Bottom of the lowest band, from local energies, in an orthorhombic lattice with space group Pccm

A particle in the infinite continuum has H = −∇² + V, where

V = −0.8 C₁ + 0.8 C₂ − C₃
C₁ = cos x
C₂ = cos y
C₃ = sin x sin y cos z

The coordinates are the phases bᵢ·r of the cell's reciprocal basis, so ∇² = ∂x² + 1.5∂y² + 2∂z², with energies in units of ħ²b₁²/2m. Reciprocal vectors G = (h, j, l) have integer entries, and |G|² = h² + 1.5j² + 2l². Bound the least energy E₀, which is measured from V's mean.

Bounds and percentage ranges are rounded outwards (lower limits down, upper ones up). Percentages come from the printed numbers.

Term by term V ≥ −(0.8×1 + 0.8×1 + 1×1) = −2.6, and subdividing the cell proves V ≥ v = −1.65. To improve on E₀ ≥ −1.65, write H = (∇ + ∇S)†·(∇ + ∇S) + ε, with S real and periodic. Here ε = V + ∇²S − |∇S|² is the local energy of exp(−S). The first term is nonnegative and annihilates exp(−S), so min ε ≤ E₀ ≤ max ε (Barta).

Build S from C₁, C₂ and C₃. Each symmetrized wave C below has −∇²C = tC, so its coefficient in ∇Cᵢ·∇Cⱼ is that in CᵢCⱼ times (tᵢ + tⱼ − t)/2.

wave | t | size at most
C₁ | 1 | 1
C₂ | 1.5 | 1
C₃ | 4.5 | 1
C₄ = cos x cos y | 2.5 | 1
C₅ = cos 2x | 4 | 1
C₆ = cos 2y | 6 | 1
C₇ = sin 2x sin y cos z | 7.5 | 1
C₈ = cos 2z | 8 | 1
C₉ = sin x sin 2y cos z | 9 | 1
C₁₀ = cos 2x cos 2y | 10 | 1
C₁₁ = cos 2x cos 2z | 12 | 1
C₁₂ = cos 2y cos 2z | 14 | 1
C₁₃ = cos 2x cos 2y cos 2z | 18 | 1

C₁² = 1/2 + (1/2) C₅, so |∇C₁|² = 1/2 − (1/2) C₅
C₁C₂ = C₄, so ∇C₁·∇C₂ = 0
C₁C₃ = (1/2) C₇, so ∇C₁·∇C₃ = −(1/2) C₇
C₂² = 1/2 + (1/2) C₆, so |∇C₂|² = 3/4 − (3/4) C₆
C₂C₃ = (1/2) C₉, so ∇C₂·∇C₃ = −(3/4) C₉
C₃² = 1/8 − (1/8) C₅ − (1/8) C₆ + (1/8) C₈ + (1/8) C₁₀ − (1/8) C₁₁ − (1/8) C₁₂ + (1/8) C₁₃, so |∇C₃|² = 9/16 − (5/16) C₅ − (3/16) C₆ + (1/16) C₈ − (1/16) C₁₀ + (3/16) C₁₁ + (5/16) C₁₂ − (9/16) C₁₃

For S = s₁C₁ + s₂C₂ + s₃C₃, ε has mean −0.5 s₁² − 0.75 s₂² − 0.5625 s₃², and its terms include C₁ times −0.8 − s₁, C₂ times 0.8 − 1.5 s₂ and C₃ times −1 − 4.5 s₃.

The coefficients −0.8, 8/15 and −2/9 would make ∇²S cancel V. Tuned for a term-by-term estimate, S = −0.39 C₁ + 0.39 C₂ − 0.22 C₃ gives
ε = −0.21735 − 0.41 C₁ + 0.215 C₂ − 0.01 C₃ + 0.091175 C₅ + 0.12315 C₆ + 0.0858 C₇ − 0.003025 C₈ − 0.1287 C₉ + 0.003025 C₁₀ − 0.009075 C₁₁ − 0.015125 C₁₂ + 0.027225 C₁₃.
The waves add up to at most 1.1213 in size, so E₀ ≥ −1.339.

Tuned for the true minimum, S = −0.48 C₁ + 0.37 C₂ − 0.18 C₃ gives
ε = −0.2361 − 0.32 C₁ + 0.245 C₂ − 0.19 C₃ + 0.125325 C₅ + 0.10875 C₆ + 0.0864 C₇ − 0.002025 C₈ − 0.0999 C₉ + 0.002025 C₁₀ − 0.006075 C₁₁ − 0.010125 C₁₂ + 0.018225 C₁₃.
At (π/2, π/2, 0), ε ≈ −0.626, and subdivision proves −0.675 ≤ ε ≤ 0.57 everywhere.

Since min ε is concave in S, it can be maximized numerically, and then proved by subdivision. The listed waves join S in order of their terms' sizes in the last ε above. The shortfall is measured from the upper end of −0.4736 ≤ E₀ ≤ −0.4735, which Ritz's method and a Schur complement give in 611 fully symmetric functions (the ground state is positive, so it has that symmetry).

waves in S | rounded coefficients of C₁, C₂, C₃ | E₀ ≥ | relative shortfall | time
C₁, C₂ and C₃ | −0.47, 0.37, −0.18 | −0.665 | 40% | 0.1 s
+ C₅, C₆ | −0.56, 0.42, −0.18 | −0.607 | 28% | 0.2 s
+ C₇, C₉, C₁₃ | −0.61, 0.46, −0.20 | −0.538 | 14% | 0.9 s
+ C₄, C₈, C₁₀, C₁₁, C₁₂ | −0.61, 0.46, −0.21 | −0.523 | 10% | 1.8 s
+ 13 more from the previous row's ε | −0.69, 0.49, −0.22 | −0.485 | 2.4% | 0.9 s

Second-order perturbation theory gives −0.8²×(1/2)/1 − 0.8²×(1/2)/1.5 − 1²×(1/8)/4.5 ≈ −0.5611, which is provably too low, by 18% to 19% of |E₀|.

Scale V by λ, and compare the first row's bound and relative shortfall with those of the Schur complement on the 6 functions of least t, which lowers λV among the rest to a floor proved afresh for each λ. Barta's bounds use the unrounded coefficients.

λ | E₀ at most | floor of λV | rounded coefficients in S | Barta | Schur
0.25 | −0.0345794 | −0.411 | −0.18, 0.12, −0.053 | −0.0665 (92%) | −0.0345814 (0.0058%)
1 | −0.4735 | −1.65 | −0.47, 0.37, −0.18 | −0.665 (40%) | −0.4751 (0.34%)
4 | −3.86 | −6.57 | −1.0, 0.84, −0.49 | −4.26 (10%) | −4.26 (10%)
16 | −20.54 | −26.3 | −2.0, 1.7, −1.3 | −21.21 (3.3%) | −27.7 (35%)

Barta's bound is the higher only at λ = 16.